The third gap of the optical superlattice −2.5 cos 6x − 4 cos 8x + 4 cos 10x

An atom on the infinite line has H = −d²/dx² + V with V = −2.5 cos 6x − 4 cos 8x + 4 cos 10x, of period π, in recoil units. Bound the gap between bands 3 and 4.

Bounds are rounded outwards (lower ones down, upper ones up). Percentages, and bounds on the gap for this V, come from the printed numbers.

V is even, so by Floquet theory gap n lies between the levels aₙ and bₙ that grow out of cos nx and sin nx. Here they are a₃ and b₃, of antiperiod π. Subdividing the period proves V ≥ v = −7.68, against −10.5 from the amplitudes alone.

a₃ is the second level among cos x, cos 3x, cos 5x, …, where
V cos x = −1.25 cos 5x − 3.25 cos 7x + 2 cos 11x
V cos 3x = −1.25 cos 3x − 2 cos 5x + 2 cos 7x − 1.25 cos 9x − 2 cos 11x + 2 cos 13x
V cos 5x = −1.25 cos x − 2 cos 3x + 2 cos 5x − 1.25 cos 11x − 2 cos 13x + 2 cos 15x
V cos 7x = −3.25 cos x + 2 cos 3x − 1.25 cos 13x − 2 cos 15x + 2 cos 17x
Twice the mean of f(H − E)g, for f and g up to cos 7x, is the matrix

  [1 − E, 0, −1.25, −3.25]
  [0, 7.75 − E, −2, 2]
  [−1.25, −2, 27 − E, 0]
  [−3.25, 2, 0, 49 − E]

At E = 7.45 its pivots in Gaussian elimination (exact in sign) are −6.45, 0.300, 6.46 and −0.332. As two are negative, min–max gives a₃ < 7.45. On the omitted waves H − E ≥ q² + v − E, where q ≥ 9 is the wave number. So the Schur complement is at least the matrix minus Σ uuᵀ/(q² + v − E), with u each wave's column of couplings. For the lower bound take E = 7.36:

omitted | u | denominator
cos 9x | (0, −1.25, 0, 0) | 81 − 7.68 − 7.36 = 65.96
cos 11x | (2, −2, −1.25, 0) | 121 − 7.68 − 7.36 = 105.96
cos 13x | (0, 2, −2, −1.25) | 169 − 7.68 − 7.36 = 153.96
cos 15x | (0, 0, 2, −2) | 225 − 7.68 − 7.36 = 209.96
cos 17x | (0, 0, 0, 2) | 289 − 7.68 − 7.36 = 273.96

The entries that change are
(1, 1): −6.36 − 4/105.96 ≈ −6.39775
(1, 2): 0 + 4/105.96 ≈ 0.03775
(1, 3): −1.25 + 2.5/105.96 ≈ −1.22641
(2, 2): 0.39 − 1.5625/65.96 − 4/105.96 − 4/153.96 ≈ 0.30258
(2, 3): −2 − 2.5/105.96 + 4/153.96 ≈ −1.99761
(2, 4): 2 + 2.5/153.96 ≈ 2.01624
(3, 3): 19.64 − 1.5625/105.96 − 4/153.96 − 4/209.96 ≈ 19.58022
(3, 4): 0 − 2.5/153.96 + 4/209.96 ≈ 0.00281
(4, 4): 41.64 − 1.5625/153.96 − 4/209.96 − 4/273.96 ≈ 41.59620

The pivots become −6.40, 0.303, 6.54 and 0.758. As only one is negative, a₃ ≥ 7.36.

b₃ is the second level among sin x, sin 3x, sin 5x, …, where
V sin x = 1.25 sin 5x + 0.75 sin 7x − 4 sin 9x + 2 sin 11x
V sin 3x = 1.25 sin 3x + 2 sin 5x − 2 sin 7x − 1.25 sin 9x − 2 sin 11x + 2 sin 13x
V sin 5x = 1.25 sin x + 2 sin 3x − 2 sin 5x − 1.25 sin 11x − 2 sin 13x + 2 sin 15x
V sin 7x = 0.75 sin x − 2 sin 3x − 1.25 sin 13x − 2 sin 15x + 2 sin 17x
Up to sin 7x the matrix is

  [1 − E, 0, 1.25, 0.75]
  [0, 10.25 − E, 2, −2]
  [1.25, 2, 23 − E, 0]
  [0.75, −2, 0, 49 − E]

At E = 9.85 its pivots are −8.85, 0.400, 3.33 and −1.49. As two are negative, b₃ < 9.85. For the lower bound take E = 9.75:

omitted | u | denominator
sin 9x | (−4, −1.25, 0, 0) | 81 − 7.68 − 9.75 = 63.57
sin 11x | (2, −2, −1.25, 0) | 121 − 7.68 − 9.75 = 103.57
sin 13x | (0, 2, −2, −1.25) | 169 − 7.68 − 9.75 = 151.57
sin 15x | (0, 0, 2, −2) | 225 − 7.68 − 9.75 = 207.57
sin 17x | (0, 0, 0, 2) | 289 − 7.68 − 9.75 = 271.57

The entries that change are
(1, 1): −8.75 − 16/63.57 − 4/103.57 ≈ −9.04031
(1, 2): 0 − 5/63.57 + 4/103.57 ≈ −0.04003
(1, 3): 1.25 + 2.5/103.57 ≈ 1.27414
(2, 2): 0.5 − 1.5625/63.57 − 4/103.57 − 4/151.57 ≈ 0.41041
(2, 3): 2 − 2.5/103.57 + 4/151.57 ≈ 2.00225
(2, 4): −2 + 2.5/151.57 ≈ −1.98351
(3, 3): 13.25 − 1.5625/103.57 − 4/151.57 − 4/207.57 ≈ 13.18925
(3, 4): 0 − 2.5/151.57 + 4/207.57 ≈ 0.00278
(4, 4): 39.25 − 1.5625/151.57 − 4/207.57 − 4/271.57 ≈ 39.20569

The pivots become −9.04, 0.411, 3.66 and 3.57. As only one is negative, b₃ ≥ 9.75.

So 2.3 ≤ b₃ − a₃ ≤ 2.49. With other numbers of waves in each sector:

waves | a₃ | b₃ | uncertainty/gap | time
2 | [7.15, 7.76] | [9.53, 10.26] | 56% | 3 ms
3 | [7.34, 7.55] | [9.73, 9.95] | 18% | 2 ms
4 | [7.361, 7.450] | [9.759, 9.847] | 7.4% | 2 ms
5 | [7.364, 7.429] | [9.762, 9.828] | 5.5% | 2 ms
6 | [7.366, 7.390] | [9.764, 9.798] | 2.4% | 2 ms
7 | [7.36800, 7.36847] | [9.76592, 9.76679] | 0.056% | 2 ms
8 | [7.368019, 7.368114] | [9.765958, 9.765978] | 0.0048% | 2 ms
9 | [7.368021, 7.368032] | [9.765958, 9.765970] | 0.00096% | 2 ms

The gap therefore lies in [2.397926, 2.397949].

Perturbatively, a₃ − b₃ is about twice the amplitude for scattering from wave number −3 to 3. Keeping only forward steps:
−3 → 3: −1.25
Twice that is about −2.50, which is 1.04 times the true value.

Changing one amplitude:

amplitude of cos 10x | a₃ − b₃
−4 | [−2.52, −2.51]
0 | [−2.48, −2.47]
2 | [−2.44, −2.43]
4 | [−2.40, −2.39]
8 | [−2.30, −2.29]
12 | [−2.18, −2.17]